Weighted clusters for the spin-1 bilinear-biquadratic model on the J₁–J₂ body-centred cubic lattice, J = (1, 1), b = 0.2

Spins 1 sit on the infinite J₁–J₂ body-centred cubic lattice. Its 3D cell has one site (A), and A(1,0,0) is A shifted by (1,0,0) cells. Each cell's seven bonds form two symmetry classes:
class 1, J₁ = 1: A–A(1,0,0), A–A(0,1,0), A–A(0,0,1), A–A(1,1,1) (first neighbours, making a connected net)
class 2, J₂ = 1: A–A(1,1,0), A–A(1,0,1), A–A(0,1,1) (second neighbours, making separate nets)
H = Σ J [Sᵢ·Sⱼ + b (Sᵢ·Sⱼ)²] counts each bond once, with b = 0.2 and ħ = 1. Bound the ground-state energy per site, e.

Bounds are rounded outwards (lower ones down, upper ones up), and a tiny safety margin can shift even round values. Unless stated otherwise, gaps and percentages come from the printed numbers.

Let c₁, c₂ be the means of ⟨S·S⟩ over each class and q₁, q₂ those of ⟨(S·S)²⟩ over each class. Then e = 4c₁ + 3c₂ + 0.8 q₁ + 0.6 q₂. One bond has S·S = −2, −1, 1 at total spin 0, 1, 2, with levels −1.2, −0.8, 1.2. Term by term, e ≥ −7 × 1.2 = −8.4000.

Any state bounds e from above. These repeat a unit along the given cell vectors, perhaps with commuting or disjoint gates on top, so that interval arithmetic can evaluate them on the infinite lattice.
optimized unit | repeated by | e ≤
four unentangled spins | (1,1,2) (1,−1,0) (0,1,−1) | −0.8125 + 10⁻⁶
one 10-site and one 6-site cluster | (2,2,0) (2,0,2) (0,2,2) | −0.9121
one 10-site and one 6-site cluster joined by five 3-site gates | (2,2,0) (2,0,2) (0,2,2) | −0.9543

For Anderson's cluster bound, spread one cell's total couplings, 4 for c₁, 3 for c₂, 0.8 for q₁ and 0.6 for q₂, over the matching terms in a cluster, to make an operator W. Averaged over its symmetry copies, ⟨W⟩ = e in the ground state, so e ≥ λ for its lowest eigenvalue λ. The weights can be tuned, and other terms added with weights that cancel over equivalent places, since neither changes that average. These are six of 38 clusters tried with tuned weights, each the best trade-off of bound and simplicity in its size range, except V, picked as a weaker contrast:
I, a tetrahedron: A, A(1,0,0), A(0,0,−1), A(0,−1,−1)
II, a triangle with two of its 25 neighbours: A, A(1,0,0), A(0,0,−1), A(1,1,0), A(0,−1,−1)
III, a triangle with four of its 25 neighbours: A, A(1,0,0), A(0,0,−1), A(1,1,0), A(0,−1,−1), A(1,0,1), A(−1,0,−1)
IV, a class-1 bond with six of its 20 neighbours: A, A(1,0,0), A(0,−1,0), A(0,0,−1), A(1,1,0), A(1,0,1), A(0,−1,−1), A(1,1,1)
V, a class-2 square with two of its 34 neighbours and two further sites: A, A(1,1,0), A(1,0,−1), A(0,−1,−1), A(1,0,0), A(0,0,−1), A(2,0,1), A(−1,0,−2)
VI, a class-1 bond with eight of its 20 neighbours: A, A(1,0,0), A(−1,0,0), A(2,0,0), A(0,−1,0), A(0,0,−1), A(1,1,0), A(1,0,1), A(0,−1,−1), A(1,1,1)

The table has certified lower bounds on e, with the number of free weights in brackets. The gap is from a row's best bound to the best trial state's energy, relative to 2.8210, that state's depth below the infinite-temperature energy 28/15.
cluster | sites | bonds by class | equal weights | tuned weights | added pair terms | added four-site terms | gap | seconds
I | 4 | 4+2 | −2.8001 | none free | none free | none free | 65% | <0.1
II | 5 | 6+3 | −3.0486 | −2.1784 (4) | none free | none free | 43% | 0.3
III | 7 | 8+5 | −2.9366 | −1.9222 (8) | −1.8828 (10) | −1.8675 (15) | 32% | 0.9
IV | 8 | 13+6 | −2.4000 | −1.7292 (4) | none free | −1.6428 (7) | 24% | 1
V | 8 | 8+7 | −2.5104 | −2.0029 (4) | none free | none free | 37% | 1
VI | 10 | 15+6 | −2.5947 | −1.7141 (6) | −1.6513 (10) | not run | 25% | 20
On IV, tuned weights close 46% of the gap from −2.4000, added pair terms none and added four-site terms 6.0%. The 7 sites of III beat the 8 of V by 0.1354.

Number the sites of VI from 1 to 10. Each row's terms share its weight evenly.
for | terms | equal weight | mean in a ground state of that W | tuned weight
c₁ | 1–2 | 4/15 | 0.418 | 0.8876
c₁ | 1–3, 2–4 | 8/15 | −1.053 | 0.1401
c₁ | 1–5, 1–6, 1–10, 2–7, 2–8, 2–9 | 1.6 | 0.010 | 2.1485
c₁ | 5–8, 5–9, 6–7, 6–9, 7–10, 8–10 | 1.6 | −0.751 | 0.8238
c₂ | 1–7, 1–8, 1–9, 2–5, 2–6, 2–10 | 3 | −1.091 | 3
q₁ | 1–2 | 4/75 | 1.086 | −0.0199
q₁ | 1–3, 2–4 | 8/75 | 1.998 | 0.2121
q₁ | 1–5, 1–6, 1–10, 2–7, 2–8, 2–9 | 0.32 | 1.160 | 0.5956
q₁ | 5–8, 5–9, 6–7, 6–9, 7–10, 8–10 | 0.32 | 1.522 | 0.0122
q₂ | 1–7, 1–8, 1–9, 2–5, 2–6, 2–10 | 0.6 | 1.971 | 0.6
Equal weights let c₁ be −1.053 on 1–3 but 0.418 on the equivalent 1–2. Tuning gives these two terms the weights 0.070 and 0.89, and both means become −0.078 in a mixture of the tuned W's lowest states. For total Sᶻ = 0, 1, 2, 3, 4, W's lowest levels are −1.7142, −1.7141, −1.7141, −1.7141, −1.7140, and no other sector goes below the least of them. With these rounded weights, interval Cholesky factorization proves W ≥ −1.7143, so e ≥ −1.7143. The table's −1.7141 comes from a separate certificate, with the weights tuned to seven decimals.

That optimum still tells apart operators that the lattice makes equivalent. Added terms equalize the sets (a), (b) and (c) in turn, each the best of up to four tried, using three of the four further free weights.
set | added terms | mean just before its turn | weight
(a) | S·S on 3–5, 3–6, 3–10, 4–7, 4–8, 4–9 | 0.245 | −0.782
(a) | S·S on 5–6, 5–10, 6–10, 7–8, 7–9, 8–9 | 0.965 | 0.782
(b) | S·S on 3–7, 3–8, 3–9, 4–5, 4–6, 4–10 | −0.043 | −0.291
(b) | S·S on 5–7, 6–8, 9–10 | 0.121 | 0.291
(c) | (S·S)² on 3–5, 3–6, 3–10, 4–7, 4–8, 4–9 | 1.015 | −0.568
(c) | (S·S)² on 5–6, 5–10, 6–10, 7–8, 7–9, 8–9 | 1.035 | 0.568
The ten earlier weights are now 0.901, −0.029, 2.291, 0.837, 3, −0.038, 0.517, 0.306, 0.015, 0.6. With this rounding, W ≥ −1.6533, so e ≥ −1.6533, a gain of 0.061. With unrounded weights, the three steps bring 55%, 36% and 9% of the gain. The table's −1.6513 comes from a separate certificate, with all ten free weights tuned to seven decimals.

The best lower bound is the table's entry for IV with added four-site terms, whose certificate isn't printed. So −1.6428 ≤ e ≤ −0.9543, which is 0.1418 to 0.8303 below the unentangled state's −0.8125.
uncertified mean | optimum of cluster IV | best trial state | difference × coefficient in e
c₁ | −0.0505 | −0.0261 | 0.0976
c₂ | −1.2326 | −1.0096 | 0.6690
q₁ | 1.1769 | 1.2148 | 0.0303
q₂ | 2.1927 | 2.0112 | −0.1089
The last column adds up to 0.6880, which differs from cluster IV's gap of 0.6885 owing to rounding.

Retuning cluster IV, without added terms, at other values of b gives these bounds, beside its uncertified means:
b | e ≥ | c₁ | c₂ | q₁ | q₂
−0.4 | −9.4945 | −0.09 | −1.19 | 1.67 | 2.41
−0.2 | −6.7501 | −0.08 | −1.24 | 1.61 | 2.36
0 | −4.0997 | −0.07 | −1.28 | 1.43 | 2.33
0.4 | 0.4247 | −0.17 | −0.99 | 1.15 | 1.87
0.6 | 2.3467 | −0.31 | −0.62 | 1.21 | 1.41
1 | 5.8479 | −0.34 | −0.42 | 1.22 | 1.19
Used as a trial state at another b, the original ground state has energy e + (4q₁ + 3q₂)(b − 0.2), which can't be below that row's bound. Since e ≤ −0.9543, b = 1 gives 4q₁ + 3q₂ ≥ (5.8479 + 0.9543)/0.8 ≥ 8.502 and b = −0.4 gives 4q₁ + 3q₂ ≤ (−9.4945 + 0.9543)/(−0.6) ≤ 14.234.